Finite-size gap criteria for a 6-state chain with a matrix-product ground state

On an infinite chain with the states |0⟩, |1⟩, |2⟩, |3⟩, |4⟩, |5⟩, Ω has amplitudes ⋯A(s₁)A(s₂)⋯, where
A(0) = [[1,0,0], [0,0,0], [0,0,−2]]
A(1) = [[0,0,3], [0,0,0], [0,0,0]]
A(2) = [[2,0,0], [0,0,0], [0,0,2]]
A(3) = [[0,0,0], [2,0,0], [0,2,0]]
A(4) = [[0,2,0], [0,0,−1], [0,0,0]]
A(5) = [[0,0,0], [0,0,0], [2,0,0]]
In H = Σhᵢ, each h projects 2 adjacent sites on the kernel of their density matrix in Ω. Bound the bulk gap Δ.

All bounds are rounded outwards (lower ones down, upper ones up). The percentage width comes from the printed bounds.

The entries of A(s₁)A(s₂) give the 2-site states that occur in Ω:
(1,1): |00⟩ + 2|02⟩ + 6|15⟩ + 2|20⟩ + 4|22⟩ + 4|43⟩
(1,2): 2|04⟩ + 6|13⟩ + 4|24⟩
(1,3): 3|01⟩ − 6|10⟩ + 6|12⟩ + 6|21⟩ − 2|44⟩
(2,1): 2|30⟩ + 4|32⟩ − 2|45⟩
(2,2): 4|34⟩ − 2|43⟩
(2,3): 6|31⟩ + 2|40⟩ − 2|42⟩
(3,1): −4|05⟩ + 4|25⟩ + 4|33⟩ + 2|50⟩ + 4|52⟩
(3,2): −4|03⟩ + 4|23⟩ + 4|54⟩
(3,3): 4|00⟩ − 4|02⟩ − 4|20⟩ + 4|22⟩ − 2|34⟩ + 6|51⟩
They span 9 of 36 dimensions. Products of length 2 span all 3×3 matrices and 3 sites have exactly 9 zero-energy states. So on any longer stretch those differ only by their end indices, and Ω is the infinite chain's only one. The range of h is the orthogonal complement, spanned by these vectors:
|11⟩; |14⟩; |35⟩; |41⟩; |53⟩; |55⟩
|02⟩ − |20⟩; |02⟩ − |15⟩ + |22⟩; 2|00⟩ + |20⟩ − |22⟩; |02⟩ + |20⟩ − |22⟩ + 2|51⟩; |02⟩ + 2|15⟩ + |20⟩ + 2|22⟩ − 3|34⟩ − 6|43⟩ − |51⟩
|10⟩ + |12⟩; |10⟩ + |21⟩; 2|01⟩ + |10⟩; |10⟩ − 3|44⟩
|03⟩ + |23⟩; |03⟩ + |54⟩
|04⟩ − |13⟩ + |24⟩; 2|04⟩ − |24⟩
|05⟩ + |25⟩; |05⟩ + |33⟩; |05⟩ + |52⟩; |05⟩ + 2|50⟩
|30⟩ + |45⟩; |30⟩ − |32⟩ − |45⟩
|40⟩ + |42⟩; |31⟩ − 2|40⟩ + |42⟩

H² is H plus anticommutators, and only those of overlapping terms can be negative. Projectors obey {h₁,h₂} ≥ −c(h₁ + h₂), where c² is the largest eigenvalue x < 1 of h₁h₂. Its distinct blocks with such an x above 0:
On the 32 states connected to |000⟩ h₁ and h₂ have ranks 22 and 22; x = 0.563
On the 23 states connected to |001⟩ h₁ and h₂ have ranks 17 and 17; x = 0.536
On the 23 states connected to |003⟩ h₁ and h₂ have ranks 16 and 16; x = 0.254
On the 23 states connected to |004⟩ h₁ and h₂ have ranks 16 and 16; x = 0.216
On the 23 states connected to |005⟩ h₁ and h₂ have ranks 17 and 17; x = 0.268
On the 8 states connected to |011⟩ h₁ and h₂ have ranks 7 and 7; (14641x − 324)(x − 1)⁶ = 0; x = 0.0221
On the 11 states connected to |014⟩ h₁ and h₂ have ranks 9 and 9; (x − 1)⁷(1127357x² − 32813x + 162) = 0; x = 0.0228
On the 10 states connected to |030⟩ h₁ and h₂ have ranks 7 and 7; (18x − 1)(x − 1)⁴(308x² − 191x + 9) = 0; x = 0.569
On the 10 states connected to |031⟩ h₁ and h₂ have ranks 7 and 7; (154x − 81)(x − 1)⁴(308x² − 191x + 9) = 0; x = 0.569
On the 5 states connected to |035⟩ h₁ and h₂ have ranks 4 and 4; (18x − 1)(x − 1)³ = 0; x = 1/18
On the 5 states connected to |041⟩ h₁ and h₂ have ranks 4 and 4; (154x − 81)(x − 1)³ = 0; x = 81/154
On the 11 states connected to |053⟩ h₁ and h₂ have ranks 9 and 9; (x − 1)⁷(2601x² − 297x + 2) = 0; x = 0.107
On the 8 states connected to |055⟩ h₁ and h₂ have ranks 7 and 7; (289x − 4)(x − 1)⁶ = 0; x = 4/289
On the 4 states connected to |303⟩ h₁ and h₂ have ranks 3 and 3; (18x − 1)(x − 1)² = 0; x = 1/18
On the 6 states connected to |304⟩ h₁ and h₂ have ranks 4 and 4; (2772x − 1)(x − 1)³ = 0; x = 1/2772
On the 4 states connected to |314⟩ h₁ and h₂ have ranks 3 and 3; (154x − 1)(x − 1)² = 0; x = 1/154
So c ≤ 0.755: H² ≥ (1 − 2c)H has coefficient −0.51 and fails.

Finite-size criteria. Let εₘ be the least nonzero level of m consecutive terms. Here ε₄ ≥ 0.2453, so for weights wⱼ the translates of (Σwⱼhⱼ)² sum to at least ε₄(Σwⱼ)²H/4, by Cauchy–Schwarz. That sum counts the products of terms n apart with weight qₙ = Σwⱼwⱼ₊ₙ. Compared with q₁H², it lacks only products of commuting terms, which are ≥ 0, and h² = h bounds its excess.
Knabe's flat weights: w = (1, 1, 1, 1), q = (4, 3, 2, 1), so 3H² + H ≥ (4²/4)·0.2453H, which is empty unless ε₄ > 1/4.
Gosset and Mozgunov's j(m + 1 − j): w = (2, 3, 3, 2), q = (26, 21, 12, 4), so 21H² + 5H ≥ (10²/4)·0.2453H, and Δ ≥ 0.0539.

The transfer map E(X) = ΣA(s)XA(s)ᵀ is [[5,4,9], [4,0,1], [4,4,8]] on X₁₁,X₂₂,X₃₃, [[0,−2], [4,0]] on X₁₂,X₂₃ (likewise transposed) and 2 on X₁₃ (likewise transposed). From (x − 2)²(x² + 8)²(x³ − 13x² − 16x − 12) = 0 its top eigenvalue is λ = 14.19, with left eigenvector L = diag(1, 0.7251, 1.572) and right R = diag(1, 0.3431, 0.8683). The next in modulus is 2.83e^(±0.50πi), so the correlation length is 0.620.

One site has density matrix [[0.174,0,−0.0933,0,0,0], [0,0.211,0,0,0,0], [−0.0933,0,0.255,0,0,0], [0,0,0,0.136,0,0], [0,0,0,0,0.0540,0], [0,0,0,0,0,0.170]]. A single mode Σₓe^(ikx)(Oₓ − ⟨O⟩)Ω is orthogonal to Ω, so Δ is at most its energy f/S, where f and S are the Fourier sums over all x of ⟨O₀†HOₓ⟩ and of the connected Cₓ = ⟨O₀†Oₓ⟩. Cₓ and S come from unrounded values. The 9 best distinct bounds from the |s⟩⟨t|, with k the best multiple of π/2 or π/3 for each O:
O | ⟨O⟩ | C₀, C₁, C₂ | f | k | S | Δ ≤
|1⟩⟨1| | 0.211 | 0.166, −0.0444, −0.00672 | 0.206 − 0.0884 cos k | 2π/3 | 0.219 | 1.15
|1⟩⟨2| | 0 | 0.255, 0.0594, 0.00838 | 0.372 + 0.0832 cos k | 0 | 0.393 | 1.16
|1⟩⟨4| | 0 | 0.0540, 0, −0.00838 | 0.05344 | π/2 | 0.07144 | 0.749
|2⟩⟨1| | 0 | 0.211, 0.0594, 0.00838 | 0.284 + 0.0844 cos k | 0 | 0.349 | 1.06
|2⟩⟨3| | 0 | 0.136, 0, 0.0135 | 0.178 | 0 | 0.162 | 1.10
|2⟩⟨5| | 0 | 0.170, 0.0478, 0.00674 | 0.235 + 0.0679 cos k | 0 | 0.281 | 1.08
|3⟩⟨2| | 0 | 0.255, 0, 0.0135 | 0.307 | 0 | 0.281 | 1.10
|3⟩⟨3| | 0.136 | 0.118, 0.0292, −0.00643 | 0.1289 + 0.07064 cos k | 2π/3 | 0.09587 | 0.977
|3⟩⟨5| | 0 | 0.170, 0, −0.00674 | 0.08954 | π/2 | 0.1836 | 0.488
Optimizing a plane wave of one tensor B that replaces the A's on 1, 2 sites (45, 270 parameters, 0.2 s) gives Δ ≤ 0.2533, 0.2469 at k = π/2.

The lower bounds from each length follow, except Knabe's, which is never positive. A semidefinite program also finds a γ for which H² − γH splits into positive m-term pieces and positive distant products, so Δ ≥ γ.
m | largest matrix | εₘ ≥ | Gosset–Mozgunov | unknowns in the program | γ | seconds
2 | 32 | 0.2458 | none | 53 | 0.0473 | 0.2
3 | 156 | 0.2521 | none | 1822 | 0.2440 | 4
4 | 732 | 0.2453 | 0.0539 | – | not run | 2

So 0.2440 ≤ Δ ≤ 0.2469, a width of 1.2% of the upper bound.

Multiplying A(3) by t and rebuilding h gives these brackets, from γ on 3 terms and B on 1 site:
t | correlation length | Δ
1/3 | 0.537 | 0.258 to 0.261
1/2 | 0.534 | 0.417 to 0.424
1 | 0.620 | 0.244 to 0.254
2 | 1.22 | 0.0517 to 0.101
3 | 2.05 | 0 to 0.0351